Counting the levels of ClLi¹⁹⁺ under −8 at R = 0.5

An electron in ℝ³ has H = −½Δ − 17/r_A − 3/r_B in atomic units, with A and B fixed 0.5 apart. How many states, not counting spin, lie below E = −8?

Intervals for energies are rounded outwards (lower ends down, upper ends up). The percentage comes from the printed numbers.

The united atom, of charge 20, has n < 5 there, or 1 + 4 + 9 + 16 = 30 states. The classical phase space holds 40.8. None of this is a proof.

With ξ = (r_A+r_B)/0.5, η = (r_B−r_A)/0.5 and axial angular momentum ±m, 2r_Ar_B(H + 8) splits into
X = −∂(ξ²−1)∂ + m²/(ξ²−1) + (ξ²−1) − 10ξ and Y = −∂(1−η²)∂ + m²/(1−η²) + (1−η²) − 7η.
Its positive prefactor keeps the number of negative directions, so each pair of eigenvalues with αᵢ + βⱼ < 0 is one level under −8, whose united-atom name has l = j+m and n = i+l+1. On Laguerre and Legendre series X and Y are diagonal plus squares. Dropping all squares gives αᵢ ≥ 2(2i+m+1) − m²/4 − 30 and βⱼ ≥ l(l+1) − 7. Keeping the squares among the first N and L coefficients raises these floors, and setting the other coefficients to zero gives ceilings. That brackets the number of levels at each m:
N | L | m=0 | m=1 | m=2 | m=3 | m≥4 | states | time
0 | 0 | 0–38 | 0–26 | 0–16 | 0–9 | 0–5 | 0–150 | 1 ms
2 | 3 | 5–32 | 5–20 | 3–11 | 1–4 | 0 | 23–102 | 10 ms
3 | 5 | 9–24 | 6–15 | 4–7 | 1–2 | 0 | 31–72 | 10 ms
4 | 7 | 13–22 | 8–12 | 4–5 | 1 | 0 | 39–58 | 20 ms
5 | 9 | 13–19 | 8–10 | 4 | 1 | 0 | 39–49 | 20 ms
6 | 12 | 13–16 | 8–9 | 4 | 1 | 0 | 39–44 | 30 ms
8 | 16 | 13 | 8 | 4 | 1 | 0 | 39 | 30 ms

Here are the eigenvalues, each certified to a unit in its last place, and the last β with which each α has a negative sum. All of them grow with m, so the first empty m ends the list.
m = 0: α = −21.1, −13.7, −8.4, −2.4, 5.7, …; β = −3.4, 3.2, 7.7, 13.0, 20.8, 30.7, …. −21.1 pairs up to 20.8 (1sσ to 5gσ); −13.7 pairs up to 13.0 (2sσ to 5fσ); −8.4 pairs up to 7.7 (3sσ to 5dσ); −2.4 pairs up to −3.4 (4sσ).
m = 1: α = −21.07, −13.26, −6.59, 0.92, …; β = 0.69, 6.82, 12.93, 20.79, 30.70, …. −21.07 pairs up to 20.79 (2pπ to 5gπ); −13.26 pairs up to 12.93 (3pπ to 5fπ); −6.59 pairs up to 0.69 (4pπ).
m = 2: α = −20.83, −12.49, −4.67, …; β = 5.71, 12.64, 20.73, 30.69, …. −20.83 pairs up to 20.73 (3dδ to 5gδ); −12.49 pairs up to 5.71 (4dδ).
m = 3: α = −20.47, −11.53, …; β = 12.20, 20.62, …. −20.47 pairs up to 12.20 (4fφ).
m = 4: α = −20.0, …; β = 20.5, …. No sum is negative.
That makes exactly 13 + 2×(8 + 4 + 1) = 39 states.

Compared with the united atom, 5fσ, 5fπ, 5gσ, 5dσ, 5gπ and 5gδ have sunk below −8. As 39 > 30, merging the nuclei, which does bound the ground state from below, fails for excited ones. The last level in is 5gδ, in [−8.039, −8.038], and the first out is 5gφ, in [−7.952, −7.951]. Phase space was 4.6% too high.

At R = 1, X's last terms become 4(ξ²−1) − 20ξ, and Y's 4(1−η²) − 14η.
m = 0: α = −24.7, −18.2, −10.5, 0.2, 13.2, …; β = −8.1, 2.9, 10.9, 16.2, 23.2, 32.8, …. −24.7 pairs up to 23.2 (1sσ to 5gσ); −18.2 pairs up to 16.2 (2sσ to 5fσ); −10.5 pairs up to 2.9 (3sσ, 4pσ); 0.2 pairs up to −8.1 (4sσ).
m = 1: α = −24.1, −15.8, −6.0, 6.0, …; β = −1.8, 8.0, 15.5, 23.2, 32.8, …. −24.1 pairs up to 23.2 (2pπ to 5gπ); −15.8 pairs up to 15.5 (3pπ to 5fπ); −6.0 pairs up to −1.8 (4pπ).
m = 2: α = −23.07, −13.13, −1.80, …; β = 5.03, 14.32, 22.90, 32.78, …. −23.07 pairs up to 22.90 (3dδ to 5gδ); −13.13 pairs up to 5.03 (4dδ).
m = 3: α = −21.7, −10.3, …; β = 12.7, 22.4, …. −21.7 pairs up to 12.7 (4fφ).
m = 4: α = −20.0, …; β = 21.8, …. No sum is negative.
That makes exactly 12 + 2×(8 + 4 + 1) = 38 states. From R = 0.5, the list loses 5dσ.

At R = 2, X's last terms become 16(ξ²−1) − 40ξ, and Y's 16(1−η²) − 28η.
m = 0: α = −37.6, −26.9, −11.5, 7.2, 28.7, …; β = −17.8, 1.2, 16.9, 27.3, 32.6, 41.1, …. −37.6 pairs up to 32.6 (1sσ to 5gσ); −26.9 pairs up to 16.9 (2sσ to 4dσ); −11.5 pairs up to 1.2 (3sσ, 4pσ); 7.2 pairs up to −17.8 (4sσ).
m = 1: α = −33.9, −20.3, −3.0, 17.2, …; β = −7.4, 10.1, 23.8, 32.7, 41.2, …. −33.9 pairs up to 32.7 (2pπ to 5gπ); −20.3 pairs up to 10.1 (3pπ, 4dπ); −3.0 pairs up to −7.4 (4pπ).
m = 2: α = −29.6, −13.7, 5.3, …; β = 3.3, 19.3, 31.5, …. −29.6 pairs up to 19.3 (3dδ, 4fδ); −13.7 pairs up to 3.3 (4dδ).
m = 3: α = −24.9, −7.1, …; β = 14.4, 29.2, …. −24.9 pairs up to 14.4 (4fφ).
m = 4: α = −20.0, …; β = 26.1, …. No sum is negative.
That makes exactly 11 + 2×(7 + 3 + 1) = 33 states. From R = 0.5, the list loses 5gδ, 5fπ, 5fσ and 5dσ.